Three-index conditions on a few orbitals: H₃Se⁺, (8e, 7o)

The model geometry is C3v, with these bond lengths in Å: each Se–H 1.48. Angle: H1–Se–H2 93°. H is the Coulomb Hamiltonian of 8 electrons in the 7 natural orbitals of a ¹A′ CASSCF/cc-pVDZ solution, with 14 inner orbitals (10 a′, 4 a″) kept full. This finite model is defined by its integrals in double precision, and its lower bounds say nothing about the continuum.

Orbitals (Cs labels; main atomic weights):
1 (a′): on Se; Se 4s 82%, H 1s 13%
2 (a′): σ(Se–H); Se 4p 73%, H 1s 26%
3 (a′): σ(Se–H1); Se 4p 53%, H1 1s 29%
4 (a″): σ(Se–H2, Se–H3); Se 4p 53%, H2/H3 1s 44%
5 (a′): σ*(Se–H1); Se 4p 45%, H1 1s 35%
6 (a″): σ*(Se–H2, Se–H3); H2/H3 1s 52%, Se 4p 45%
7 (a′): σ*(Se–H); H 1s 54%, Se 4p 22%

The determinant Φ with occupations |2222000⟩ lies at −2401.2493 hartree. E is H's lowest singlet eigenvalue, in millihartree (mEh) from there, and −E will be called the correlation energy. On which orbitals must T1 and T2′ be imposed to mend the DQG lower bound?

Energy bounds are rounded outwards (lower ones down, upper ones up). The gaps and percentages that follow come from the printed numbers.

⟨H⟩ is linear in the one- and two-electron density matrices (the moments), so its minimum under conditions that every state obeys is a lower bound, here certified in interval arithmetic. The minimizing moments are called the optimum. With annihilators a, occupations n = a†a and their total N, ⟨B†B⟩ ≥ 0 for any linear combination B of monomials aa (D), a†a† (Q) or a†a (G). For aaa (T1) or a†aa (T2), the three-electron terms cancel in ⟨B†B + BB†⟩ ≥ 0. T2′ is ⟨B†B + CC†⟩ ≥ 0, where C is of type a†aa and B adds single annihilators to it. The moments are spin-invariant, and obey the sum rules ⟨X(N − 8)⟩ = ⟨XS_z⟩ = 0 for X = 1 or a†a.

Full CI (260 ¹A′ functions) gives a state Ψ with the leading weights |2222000⟩ 0.953, |2202200⟩ 0.0068, |2220020⟩ 0.0068, |2112101⟩ 0.0044, |2121011⟩ 0.0044, |2211110⟩ 0.0035 and occupations 1.995, 1.975, 1.967, 1.967, 0.036, 0.036, 0.023. Ψ proves E ≤ −57.6464 and is numerically exact, so a lower bound's gap to that is its own slack. DQG gives E ≥ −63.85 in 0.5 s, a gap of 6.2036 mEh, or 11% of the correlation energy.

Restricted to k orbitals, T1 and T2′ are matrices with one row for each operator, or k(2k² − k + 1) spin-adapted rows. The DQG optimum, with (uncertified) occupations 1.990, 1.974, 1.964, 1.964, 0.041, 0.041, 0.025, violates them by over 10⁻⁵ on 2 of the 21 pairs, 13 of the 35 triples and 30 of the 35 quadruples of orbitals. An eigenvalue is the least value of a condition's mean square over B with coefficients of norm 1. Each line below adds the conditions on one of the most violated sets to DQG, or on all sets of a size at once, as separate matrices.
orbitals | rows | lowest eigenvalue | E ≥ | DQG gap closed
{1,2} | 14 | −0.00082 | −63.84 | 0.2%
{5,7} | 14 | −0.00022 | −63.84 | 0.2%
{2,3,4} | 48 | −0.0015 | −63.78 | 1.1%
{1,2,3} | 48 | −0.0015 | −63.75 | 1.6%
{1,2,7} | 48 | −0.0013 | −63.69 | 2.6%
{1,3,5,7} | 116 | −0.0032 | −63.34 | 8.2%
{1,2,5,7} | 116 | −0.0028 | −63.54 | 5.0%
{1,2,3,5} | 116 | −0.0025 | −63.43 | 6.8%
{2,3,4,6} | 116 | −0.0025 | −63.70 | 2.4%
all pairs | 294 | – | −63.84 | 0.2%
all triples | 1680 | – | −63.45 | 6.4%
all quadruples | 4060 | – | −62.22 | 26%

Now grow the best of those quadruples, 1 [on Se], 3 [σ(Se–H1)], 5 [σ*(Se–H1)] and 7 [σ*(Se–H)], by adding each time the orbital that exposes the lowest eigenvalue. The DQG optimum violates T2′ on the set. Take B₁ = a†₅↓a₇↑a₅↑ and B₂ = a†₇↓a₇↑a₅↑ (braces are anticommutators).
rounded mean of | Ψ | DQG
{B₁†, B₁} = n₅↑(1−n₅↓)n₇↑ + (1−n₅↑)n₅↓(1−n₇↑) = n₅↓ − n₅↑n₅↓ + n₅↑n₇↑ − n₅↓n₇↑ | 0.00314 | 0.00391
{B₂†, B₂} = n₅↑n₇↑(1−n₇↓) + (1−n₅↑)(1−n₇↑)n₇↓ | 0.00355 | 0.00125
{B₁†, B₂} = −[n₅↑n₇↑ − (1−n₅↑)(1−n₇↑)]a†₇↓a₅↓ = (1 − n₅↑ − n₇↑)a†₇↓a₅↓ | −0.00295 | −0.00246
In the last column the cross term's size exceeds the Cauchy–Schwarz limit √(0.00391×0.00125) = 0.00221. For B = B₁ + 2B₂, ⟨B†B + BB†⟩ = 0.00391 + 4×0.00125 − 4×0.00246 = −0.00093, against 0.00554 in Ψ. With 116 rows on {1,3,5,7} (0.7 s), E ≥ −63.34: 8.2% of the DQG gap is closed.

Adding orbital 2, 4 or 6 would expose an eigenvalue of −0.0038, −0.0010 or −0.0026, so 2 [σ(Se–H)] is next. The previous optimum violates T1 on the enlarged set. Take B₁ = a₇↑a₃↑a₂↑ and B₂ = a₅↑a₃↑a₂↑.
rounded mean of | Ψ | optimum
{B₁†, B₁} = n₂↑n₃↑n₇↑ + (1−n₂↑)(1−n₃↑)(1−n₇↑) = 1 − n₂↑ − n₃↑ − n₇↑ + n₂↑n₃↑ + n₂↑n₇↑ + n₃↑n₇↑ | 0.0042 | 0.0025
{B₂†, B₂} = n₂↑n₃↑n₅↑ + (1−n₂↑)(1−n₃↑)(1−n₅↑) | 0.0036 | 0.0015
{B₁†, B₂} = [n₂↑n₃↑ − (1−n₂↑)(1−n₃↑)]a†₇↑a₅↑ = −(1 − n₂↑ − n₃↑)a†₇↑a₅↑ | −0.0028 | −0.0025
In the last column the cross term's size exceeds the Cauchy–Schwarz limit √(0.0025×0.0015) = 0.0019. For B = B₁ + B₂, ⟨B†B + BB†⟩ = 0.0025 + 0.0015 − 2×0.0025 = −0.0010, against 0.0022 in Ψ.
The previous optimum violates T2′ on the enlarged set. Take B₁ = a†₂↓a₃↑a₁↑, B₂ = a†₁↓a₃↑a₂↑ and B₃ = a†₁↓a₃↑a₁↑.
rounded mean of | Ψ | optimum
{B₁†, B₁} = n₁↑(1−n₂↓)n₃↑ + (1−n₁↑)n₂↓(1−n₃↑) = n₂↓ − n₁↑n₂↓ + n₁↑n₃↑ − n₂↓n₃↑ | 0.0079 | 0.0080
{B₂†, B₂} = (1−n₁↓)n₂↑n₃↑ + n₁↓(1−n₂↑)(1−n₃↑) | 0.0017 | 0.0012
{B₃†, B₃} = n₁↑(1−n₁↓)n₃↑ + (1−n₁↑)n₁↓(1−n₃↑) | 0.0010 | 0.0010
{B₁†, B₂} = −[n₃↑ + (1−n₃↑)]a†₁↑a†₁↓a₂↓a₂↑ = −a†₁↑a†₁↓a₂↓a₂↑ | −0.0023 | −0.0030
{B₁†, B₃} = −[n₁↑n₃↑ − (1−n₁↑)(1−n₃↑)]a†₁↓a₂↓ = (1 − n₁↑ − n₃↑)a†₁↓a₂↓ | 0.0000 | −0.0005
{B₂†, B₃} = [(1−n₁↓)n₃↑ − n₁↓(1−n₃↑)]a†₂↑a₁↑ = −(n₁↓ − n₃↑)a†₂↑a₁↑ | −0.0005 | −0.0012
For B = B₁ + 2B₂ + 2B₃, the last column gives ⟨B†B + BB†⟩ = 0.0080 + 4×0.0012 + 4×0.0010 − 4×0.0030 − 4×0.0005 − 8×0.0012 = −0.0068, against 0.0055 in Ψ. With 230 rows on {1,2,3,5,7} (0.7 s), E ≥ −61.64: 36% of the DQG gap is closed.

Adding orbital 4 or 6 would expose an eigenvalue of −0.0032 or −0.0039, so 6 [σ*(Se–H2, Se–H3)] is next. The previous optimum violates T2′ on the enlarged set. Take B₁ = a†₆↓a₆↑a₅↑ and B₂ = a†₇↓a₇↑a₅↑.
rounded mean of | Ψ | optimum
{B₁†, B₁} = n₅↑n₆↑(1−n₆↓) + (1−n₅↑)(1−n₆↑)n₆↓ = n₆↓ + n₅↑n₆↑ − n₅↑n₆↓ − n₆↑n₆↓ | 0.00355 | 0.00322
{B₂†, B₂} = n₅↑n₇↑(1−n₇↓) + (1−n₅↑)(1−n₇↑)n₇↓ | 0.00355 | 0.00173
{B₁†, B₂} = [n₅↑ + (1−n₅↑)]a†₆↑a†₇↓a₇↑a₆↓ = a†₆↑a†₇↓a₇↑a₆↓ | −0.00353 | −0.00248
In the last column the cross term's size exceeds the Cauchy–Schwarz limit √(0.00322×0.00173) = 0.00236. For B = 2B₁ + 3B₂, ⟨B†B + BB†⟩ = 4×0.00322 + 9×0.00173 − 12×0.00248 = −0.00131, against 0.00379 in Ψ. With 402 rows on {1,2,3,5,6,7} (1.1 s), E ≥ −60.42: 55% of the DQG gap is closed.

Orbital 4 [σ(Se–H2, Se–H3)] comes last. The previous optimum violates T1 on the enlarged set. Take B₁ = a₆↑a₅↑a₄↓ and B₂ = a₇↑a₅↑a₃↓.
rounded mean of | Ψ | optimum
{B₁†, B₁} = n₄↓n₅↑n₆↑ + (1−n₄↓)(1−n₅↑)(1−n₆↑) = 1 − n₄↓ − n₅↑ − n₆↑ + n₄↓n₅↑ + n₄↓n₆↑ + n₅↑n₆↑ | 0.0034 | 0.0030
{B₂†, B₂} = n₃↓n₅↑n₇↑ + (1−n₃↓)(1−n₅↑)(1−n₇↑) | 0.0026 | 0.0015
{B₁†, B₂} = [n₅↑ + (1−n₅↑)]a†₄↓a†₆↑a₇↑a₃↓ = a†₄↓a†₆↑a₇↑a₃↓ | 0.0028 | 0.0027
In the last column the cross term's size exceeds the Cauchy–Schwarz limit √(0.0030×0.0015) = 0.0021. For B = B₁ − B₂, ⟨B†B + BB†⟩ = 0.0030 + 0.0015 − 2×0.0027 = −0.0009, against 0.0004 in Ψ.
The previous optimum violates T2′ on the enlarged set. Take B₁ = a†₃↓a₄↑a₂↑, B₂ = a†₄↓a₃↑a₂↑ and B₃ = a†₂↓a₄↑a₂↑.
rounded mean of | Ψ | optimum
{B₁†, B₁} = n₂↑(1−n₃↓)n₄↑ + (1−n₂↑)n₃↓(1−n₄↑) = n₃↓ − n₂↑n₃↓ + n₂↑n₄↑ − n₃↓n₄↑ | 0.00990 | 0.00901
{B₂†, B₂} = n₂↑n₃↑(1−n₄↓) + (1−n₂↑)(1−n₃↑)n₄↓ | 0.00990 | 0.00802
{B₃†, B₃} = n₂↑(1−n₂↓)n₄↑ + (1−n₂↑)n₂↓(1−n₄↑) | 0.00426 | 0.00407
{B₁†, B₂} = −[n₂↑ + (1−n₂↑)]a†₄↑a†₄↓a₃↓a₃↑ = −a†₄↑a†₄↓a₃↓a₃↑ | −0.00393 | −0.00407
{B₁†, B₃} = −[n₂↑n₄↑ − (1−n₂↑)(1−n₄↑)]a†₂↓a₃↓ = (1 − n₂↑ − n₄↑)a†₂↓a₃↓ | −0.00306 | −0.00364
{B₂†, B₃} = [n₂↑ + (1−n₂↑)]a†₂↓a†₃↑a₄↓a₄↑ = a†₂↓a†₃↑a₄↓a₄↑ | −0.00306 | −0.00310
For B = 2B₁ + 2B₂ + 3B₃, the last column gives ⟨B†B + BB†⟩ = 4×0.00901 + 4×0.00802 + 9×0.00407 − 8×0.00407 − 12×0.00364 − 12×0.00310 = −0.00869, against 0.01266 in Ψ. With 644 rows on {1,2,3,4,5,6,7} (2.5 s), E ≥ −57.6970: 99.2% of the DQG gap is closed, and 0.0506 mEh (0.088% of the correlation energy) is left.

Leaving one orbital out loses part of the full gain, from DQG to T1 and T2′ on all orbitals:
orbital | occupation in Ψ | E ≥ | share of the full gain lost
1 [on Se] | 1.995 | −61.97 | 69%
2 [σ(Se–H)] | 1.975 | −61.19 | 57%
3 [σ(Se–H1)] | 1.967 | −61.12 | 56%
4 [σ(Se–H2, Se–H3)] | 1.967 | −60.42 | 44%
5 [σ*(Se–H1)] | 0.036 | −61.09 | 55%
6 [σ*(Se–H2, Se–H3)] | 0.036 | −60.31 | 42%
7 [σ*(Se–H)] | 0.023 | −61.00 | 54%

So 6 of the 7 orbitals, with 62% of the rows, bring 56% of what all 7 gain.